Charge transfer with five strictly correlated electrons on 5 sites of a triangular lattice

A finite lattice model has five electrons, at most two per site. Along two unit vectors at 60°, the sites are A (2,0), B (0,1), C (1,1), D (0,2), E (1,2):

     A
  B C
   D E

The Coulomb pair energy 100/r is rounded to w = 100, 58, 50 at squared distances r² = 1, 3, 4. A pair on one site has w = 150. For 0 ≤ x ≤ 1 the mean occupations are ρ = A 0.3 + x, B 1.4 − x, C 0.9, D 2 − x, E 0.4 + x. A plan is a mixture of configurations (lists of occupied sites) with these means, and V(x) is the least mean repulsion of any plan.

The pair energies are
    A   B   C   D   E
A 150  58 100  50  58
B     150 100 100  58
C         150 100 100
D             150 100
E                 150

Lower bounds. For a potential u on the sites, let c be the least of repulsion minus summed u over the 51 configurations. Averaging over a plan gives V(x) ≥ c + Σ u_i ρ_i(x), a line of slope u_A + u_E − u_B − u_D. Each u below is optimal at the stated x, and a configuration that attains c is in brackets.
1. At x = 0, u = (0, 192, 184, 234, 100) has c = 916 − 852 = 64 (ABBDD) and Σuρ = 942.4 − 326x, so V ≥ 1006.4 − 326x.
2. At x = 1, u = (42, 0, 126, 76, 92) has c = 740 − 252 = 488 (AABDE) and Σuρ = 314.8 + 58x, so V ≥ 802.8 + 58x.
3. Lines 1 and 2 cross at x ≈ 0.53, where u = (0, 100, 184, 184, 100) has c = 908 − 652 = 256 (ABCDD) and Σuρ = 713.6 − 184x, so V ≥ 969.6 − 184x.
4. Lines 1 and 3 cross at x ≈ 0.26, where u = (0, 142, 184, 184, 100) has c = 908 − 694 = 214 (ABCDD) and Σuρ = 772.4 − 226x, so V ≥ 986.4 − 226x.
5. Lines 2 and 3 cross at x ≈ 0.69, where u = (0, 92, 176, 176, 142) has c = 824 − 586 = 238 (ABCDE) and Σuρ = 696 − 126x, so V ≥ 934 − 126x.
6. Lines 3 and 5 cross at x ≈ 0.61, where u = (0, 100, 184, 184, 142) has c = 824 − 610 = 214 (ABCDE) and Σuρ = 730.4 − 142x, so V ≥ 944.4 − 142x.
7. Lines 2 and 5 cross at x ≈ 0.71, where u = (34, 0, 126, 84, 92) has c = 816 − 328 = 488 (AADDE) and Σuρ = 328.4 + 42x, so V ≥ 816.4 + 42x.
8. Lines 2 and 7 cross at x = 0.85, where u = (42, 0, 134, 84, 92) has c = 866 − 394 = 472 (AACDE) and Σuρ = 338 + 50x, so V ≥ 810 + 50x.

Upper bounds. At both ends, and wherever the highest line changes, a plan attains it:
x = 0: 0.3 ABCDD + 0.3 BBCDD + 0.3 BCDDE + 0.1 BBDDE costs 0.3·908 + 0.3·1100 + 0.3·1008 + 0.1·1016 = 1006.4.
Lines 1 and 4, x = 20/100 = 0.2: 0.4 ABCDD + 0.3 BCDDE + 0.2 BBCDE + 0.1 ABDDE costs 0.4·908 + 0.3·1008 + 0.2·966 + 0.1·824 = 941.2.
Lines 4 and 3, x = 16.8/42 = 0.4: 0.4 ABDDE + 0.3 BCCDE + 0.2 ABCDD + 0.1 ABCDE costs 0.4·824 + 0.3·1008 + 0.2·908 + 0.1·824 = 896.
Lines 3 and 6, x = 25.2/42 = 0.6: 0.5 ABCDE + 0.2 ABDDE + 0.2 ACDDE + 0.1 BCCDE costs 0.5·824 + 0.2·824 + 0.2·908 + 0.1·1008 = 859.2.
Lines 6 and 5, x = 10.4/16 = 0.65: 0.6 ABCDE + 0.25 ACDDE + 0.1 ABDDE + 0.05 BCDEE costs 0.6·824 + 0.25·908 + 0.1·824 + 0.05·966 = 852.1.
Lines 5 and 7, x = 117.6/168 = 0.7: 0.6 ABCDE + 0.3 ACDDE + 0.1 ABDEE costs 0.6·824 + 0.3·908 + 0.1·790 = 845.8.
Lines 7 and 8, x = 6.4/8 = 0.8: 0.6 ABCDE + 0.2 ACDEE + 0.1 AADDE + 0.1 ACDDE costs 0.6·824 + 0.2·916 + 0.1·816 + 0.1·908 = 850.
Lines 8 and 2, x = 7.2/8 = 0.9: 0.5 ABCDE + 0.3 ACDEE + 0.1 AACDE + 0.1 AADDE costs 0.5·824 + 0.3·916 + 0.1·866 + 0.1·816 = 855.
x = 1: 0.4 ACDEE + 0.3 ABCDE + 0.2 AACDE + 0.1 AABDE costs 0.4·916 + 0.3·824 + 0.2·866 + 0.1·740 = 860.8.
Mixing neighbouring plans attains it in between, so V is exact throughout. Its greatest sag below its end-to-end chord is 59.84, and relative to that the largest gap was 64% with 2 lines, 9.9% with 3, 7.3% with 4, 3.7% with 5 or 6 and 0.67% with 7.

At a kink two potentials are optimal, so their difference stops a combination of counts n from fluctuating:
x | slope | in every optimal plan
0.2 | −326 → −226 | n(BD) = 3
0.4 | −226 → −184 | n(B) = 1
0.6 | −184 → −142 | n(E) = 1
0.65 | −142 → −126 | n(AE) = 2
0.7 | −126 → 42 | 3n(A) + n(CE) = 5
0.8 | 42 → 50 | n(AC) = 2
0.9 | 50 → 58 | n(CD) = 2
For any bias b between −126 and 42, V(x) − bx is least at x = 0.7.